Exactly solvable pieces for the SU(3) Heisenberg model on a modulated face-centred cubic lattice, J = (1, 3/4)

SU(3) spins, each with three colours, sit on an infinite face-centred cubic lattice with a periodic pattern of couplings. Its 3D cell has four sites (A1 to A4), and A2(−1,0,−1) is A2 shifted by (−1,0,−1) cells. Each cell's 24 bonds form two symmetry classes:
class 1, J₁ = 1: A1–A2, A1–A2(−1,0,−1), A1–A3, A1–A3(0,1,−1), A1–A4, A1–A4(−1,1,0), A2–A3, A2–A3(1,1,0), A2–A4, A2–A4(0,1,1), A3–A4, A3–A4(−1,0,1) (making separate nets)
class 2, J₂ = 3/4: A1–A2(−1,0,0), A1–A2(0,0,−1), A1–A3(0,1,0), A1–A3(0,0,−1), A1–A4(−1,0,0), A1–A4(0,1,0), A2–A3(1,0,0), A2–A3(0,1,0), A2–A4(0,1,0), A2–A4(0,0,1), A3–A4(−1,0,0), A3–A4(0,0,1) (making a connected net)
H = Σ J Pᵢⱼ counts each bond once, and Pᵢⱼ swaps two sites' colours. Bound the ground-state energy per site, e.

Decimal bounds are rounded outwards (lower ones down, upper ones up). Gaps and percentages come from the printed numbers.

Let pₖ be the mean of ⟨P⟩ over class k. The classes have 3 and 3 bonds per site, so e = 3p₁ + (9/4)p₂. An operator inequality on a small piece, averaged over its symmetry copies, constrains p₁ and p₂ in any state. Minimizing e under such constraints gives a lower bound. A piece's sites are numbered as listed. The sum C of all swaps within a set equals Σ (column − row) over the boxes of its Young diagram, which has at most three rows, and subsets' diagrams combine by the Littlewood–Richardson rule. Diagrams are given by row lengths, in the order of the C terms.

Single bonds allow −1 ≤ p₁, p₂ ≤ 1, so e ≥ −21/4, with the optimum p = (−1, −1).

Stars.
(a) On the six-arm star {A1, A2, A3, A4, A2(−1,0,−1), A3(0,1,−1), A4(−1,1,0)}, P₁₂+P₁₃+P₁₄+P₁₅+P₁₆+P₁₇ = C(1…7) − C(2…7) has minimum −2, at [3,3,1] [3,3] (C = 1, 3), [4,2,1] [4,2] (C = 3, 5) and [5,1,1] [5,1] (C = 7, 9), and next −1. Its six bonds of class 1 give 6p₁ ≥ −2, which the last optimum's −6 violates.
(b) On the twelve-arm star {A1, A2, A3, A4, A2(−1,0,0), A2(0,0,−1), A3(0,1,0), A3(0,0,−1), A4(−1,0,0), A4(0,1,0), A2(−1,0,−1), A3(0,1,−1), A4(−1,1,0)}, P₁₂+P₁₃+P₁₄+P₁₅+P₁₆+P₁₇+P₁₈+P₁₉+P₁,₁₀+P₁,₁₁+P₁,₁₂+P₁,₁₃ = C(1…13) − C(2…13) has minimum −2, at [6,6,1] [6,6] (C = 22, 24), [7,5,1] [7,5] (C = 24, 26), [8,4,1] [8,4] (C = 28, 30) and others, and next −1. Its six class-1 and six class-2 bonds give 6p₁ + 6p₂ ≥ −2, which the last optimum's −12 violates.
By (a) and (b), e = (1/8)(6p₁) + (3/8)(6p₁ + 6p₂) ≥ −1/4 − 3/4 = −1, now at p = (−1/3, 0).

Simplices.
(c) On the tetrahedron {A1, A3, A2(−1,0,0), A4(−1,0,0)}, P₁₂+P₁₃+P₁₄+P₂₃+P₂₄+P₃₄ = C(1…4) has minimum −2, at [2,1,1], and next 0, at [2,2]. Its bonds 1–2, 3–4 (class 1) and 1–3, 1–4, 2–3, 2–4 (class 2) give 2p₁ + 4p₂ ≥ −2, which the last optimum's −2/3 satisfies.
They gain nothing, as p = (−1/3, 0) still satisfies both inequalities kept for these pieces. The other is 6p₁ ≥ −2, from equal weights on the tetrahedron {A1, A2, A3, A4}.

Complete multipartite pieces.
(d) On the square {A1, A2, A3, A4} (opposite corners first), P₁₃+P₁₄+P₂₃+P₂₄ = C(1…4) − C(3,4) − C(1,2) has minimum −2, at [2,1,1] [2] [1,1] (C = −2, 1, −1) and [2,2] [2] [2] (C = 0, 1, 1), up to swapping like groups of sites, and next 0, for example at [2,1,1] [1,1] [1,1] (C = −2, −1, −1). Its four bonds of class 1 give 4p₁ ≥ −2, which the last optimum's −4/3 satisfies.
They gain nothing, as p = (−1/3, 0) still satisfies all 7 inequalities kept for these pieces. The others aren't listed here.

Pieces with weighted inner bonds.
(e) On the 7-site piece {A1, A2, A3, A4, A2(−1,0,−1), A3(0,1,−1), A4(−1,1,0)}, 3(P₁₂+P₁₃+P₁₄+P₁₅+P₁₆+P₁₇) + P₂₃+P₂₄+P₃₄+P₅₆+P₅₇+P₆₇ = 3C(1…7) − 3C(2…7) + C(5…7) + C(2…4) has minimum −6, at [3,2,2] [3,2,1] [2,1] [1³] (C = −1, 0, 0, −3), [3,3,1] [3,3] [2,1] [2,1] (C = 1, 3, 0, 0) and [4,2,1] [4,2] [2,1] [2,1] (C = 3, 5, 0, 0), up to swapping like groups of sites, and next −3. Its twelve bonds of class 1, counted with their weights, give 24p₁ ≥ −6, which the last optimum's −8 violates.
By (b) and (e), e = (3/8)(6p₁ + 6p₂) + (1/32)(24p₁) ≥ −3/4 − 3/16 = −15/16, now at p = (−1/4, −1/12).

Trial states give upper bounds.
A group of n sites, antisymmetrized in n colours, has P = −1 inside. Between groups of n and m sites with s colours in common, ⟨P⟩ = s/(nm).
Colour {A1, A2, A4} with 1,2,3, {A3, A1(0,−1,1), A4(−1,0,1)} with 1,2,3, {A1(0,0,1), A2(0,0,1), A3(0,0,1)} with 1,2,3 and {A2(0,0,2), A3(0,0,2), A4(0,0,2)} with 1,2,3, and repeat by (1,0,0), (0,2,−1) and (0,1,1). Then p₁ = (12 × (−1) + 24 × 1/3)/36 = −1/9 and p₂ = 1/3, so e ≤ 5/12 < 0.4167.
Random colours have e = 7/4, and the trial state gains 4/3 on that.

Each row keeps the pieces above it, except in the last column. Gaps run from the exact fractions above to the 5/12 of the trial state, relative to that gain.
pieces added | inequalities kept for these pieces (the strongest for each left side) | e ≥ | gap | e ≥ from these and single bonds
single bonds | 4 | −5.2500 | 425% | −5.2500
stars | 7 | −1.0000 | 106% | −1.0000
simplices | 2 | −1.0000 | 106% | −1.7500
complete multipartite pieces | 7 | −1.0000 | 106% | −1.7813
pieces with weighted inner bonds | 60 | −0.9375 | 102% | −1.5722
The last column also rests on:
  5p₁ + 4p₂ ≥ −3, from equal weights on the complete multipartite graph of 1 + 1 + 4 sites {A1, A2, A3, A4, A3(0,1,0), A4(0,1,0)}
  5p₁ + 13p₂ ≥ −6, from weights 3 (1–2, 1–3, 1–4, 1–5) and 2 (3–4, 3–5, 4–5) on the 5-site piece {A1, A3(0,0,−1), A2, A3(0,1,0), A4(0,1,0)}
  for simplices, e = (9/16)(2p₁ + 4p₂) + (5/16)(6p₁) ≥ −9/8 − 5/8 = −7/4
  for complete multipartite pieces, e = (3/64)(4p₁) + (9/16)(5p₁ + 4p₂) ≥ −3/32 − 27/16 = −57/32
  for pieces with weighted inner bonds, e = (9/52)(5p₁ + 13p₂) + (37/416)(24p₁) ≥ −27/26 − 111/208 = −327/208
Of the inequalities kept in all rows together, 68 aren't printed above, as no bound in the table needs them.

So −0.9375 ≤ e ≤ 0.4167. The trial state leaves slack 10/3 in (b) and 10/3 in (e). Multiplied by 3/8 and 1/32, that is 92% and 8% of the gap of 65/48. With e ≤ 5/12, single bonds and the lettered inequalities force −0.250 ≤ p₁ ≤ 0.823; −0.912 ≤ p₂ ≤ 0.519.

With unweighted pieces alone, the bound depends on the number of colours as follows:
colours | inequalities that decide | e ≥
2 | p₁ + 2p₂ ≥ 0 (triangle); 3p₁ ≥ 0 (triangle) | 0
3 | 6p₁ ≥ −2 (six-arm star); 6p₁ + 6p₂ ≥ −2 (twelve-arm star) | −1
4 | 6p₁ ≥ −3 (six-arm star); 6p₁ + 6p₂ ≥ −3 (twelve-arm star) | −3/2
5 | 6p₁ ≥ −4 (six-arm star); 6p₁ + 6p₂ ≥ −4 (twelve-arm star) | −2
6 | 6p₁ ≥ −5 (six-arm star); 6p₁ + 6p₂ ≥ −5 (twelve-arm star) | −5/2
8 | p₁ ≥ −1 (bond); 6p₁ + 6p₂ ≥ −7 (twelve-arm star) | −27/8